Rydberg blockade on an 8-site patch of the Lieb lattice, at detuning Δ = 2

8 atoms sit on a square grid of spacing 1 (dots are empty):
  1  2  3
  4  .  5
  6  7  8
A radius of 1.6 blockades 12 pairs: 1–2, 1–4, 2–3, 2–4, 2–5, 3–5, 4–6, 4–7, 5–7, 5–8, 6–7, 7–8. No such pair may be doubly excited. In units of half the Rabi frequency, H = −Σ σˣᵢ − Δk on the allowed configurations, where k counts excited atoms and Δ = 2. Bound the lowest energy E₀.

Bounds, including those on Hψ/ψ, ⟨k⟩ and the cliques' levels, are rounded outwards (lower ones down, upper ones up). Widths come from the printed bounds.

Keeping the blockade only inside the cliques {1}, {2,3,5}, {4,6,7}, {8} enlarges the space, which can only lower the energy. Each clique is then a superatom whose drive grows as √size, with lowest level −(2 + √(4 + 4×3))/2 = −3 and −(2 + √(4 + 4×1))/2 > −2.415, so E₀ ≥ −2×3 − 2×2.415 = −10.83.

Off-diagonal elements are ≤ 0, so E₀ ≥ min Hψ/ψ for any ψ > 0 (Barta). The N(k) configurations with k excitations leave at most F(k) atoms free to be excited. Take ψ = 1.36ᵏ. Then Hψ/ψ (last column) is lowest for an excited set that leaves the most free:
k | N | such a set | its free atoms | F | −k/1.36 − 2k − 1.36F ≥
0 | 1 | {} | {1…8} | 8 | −10.88
1 | 8 | {1} | {3,5,6,7,8} | 5 | −9.54
2 | 16 | {1,3} | {6,7,8} | 3 | −9.56
3 | 8 | {1,3,6} | {8} | 1 | −9.57
4 | 1 | {1,3,6,8} | {} | 0 | −10.95
So this ψ gives E₀ ≥ −10.95. From above, ψ = 3.5ᵏ weights the rows by N×12.25ᵏ ≈ 1, 98, 2401, 14,706, 22,519. The unrounded weights give ⟨k⟩ ≥ 3.501, so E₀ ≤ −(2 + 2/3.5)⟨k⟩ ≤ −9.00.

Now let ψ be any function of k. Barta gives E₀ ≥ −9.99 if every ratio r(k) = ψ(k+1)/ψ(k) has F(k)r(k) ≤ 9.99 − 2k − k/r(k−1). Rounding each down:
  r(0) = 9.99/8 → 1.248
  r(1) = (9.99 − 2 − 1/1.248)/5 → 1.437
  r(2) = (9.99 − 4 − 2/1.437)/3 → 1.532
  r(3) = (9.99 − 6 − 3/1.532)/1 → 2.031
and finally 9.99 − 8 − 4/2.031 ≈ 0.021 ≥ 0. This is a tridiagonal eigenproblem with squared off-diagonals (k+1)F(k) = 8, 10, 9, 4. Rayleigh's upper bound replaces F(k) by its mean (k+1)N(k+1)/N(k), giving 8, 2²×16/8 ≈ 8.00, 3²×8/16 ≈ 4.50, 4²×1/8 ≈ 2.00.

Or each excited atom brings its own factor:
atoms | neighbours | factor | true occupation ≈
1, 3, 6, 8 | 1: {2,4} | 2.13 | 0.84
2, 4, 5, 7 | 2: {1,3,4,5} | 0.34 | 0.003
Of the 34 configurations, none is worse than the first of these three:
  {4,5} excited, none free: −4 − 2/0.34 ≥ −9.883
  {1,5,6} excited, none free: −6 − 2/2.13 − 1/0.34 ≥ −9.881
  none excited, all free: −4×2.13 − 4×0.34 ≥ −9.880
So E₀ ≥ −9.883, against −10.95 with one factor.

Barta's and Rayleigh's bounds, each optimized separately, with parameters counted after symmetry and widths relative to the 1.690538 that driving provably gains below −8:
  ψ(k), from the two tridiagonal eigenvalues (4 parameters): [−9.9810, −9.0669], 54%
  a factor per excited atom (2 parameters): [−9.8785, −9.6889], 11%
  × a function of k (5 parameters): [−9.7036, −9.6900], 0.80%
  × a factor per free atom (6 parameters): [−9.6945, −9.6905], 0.24%
  × pair factors at distance 2 in the blockade graph (8 parameters): [−9.690564, −9.690538], 0.0015%
  eigenvector (all 34 configurations): [−9.690539, −9.690538]

Eigenvectors also give E₀ ≥ −8.8647 at Δ = 1.75 and −10.544 at 2.25. By concavity in Δ, the ground state's ⟨k⟩ lies between 4(9.690538 − 8.8647) = 3.303352 and 4(10.544 − 9.690538) = 3.413848. So a measurement finds the one maximum independent set with probability ≥ ⟨k⟩ − 3 ≥ 0.303352 (numerically 0.50).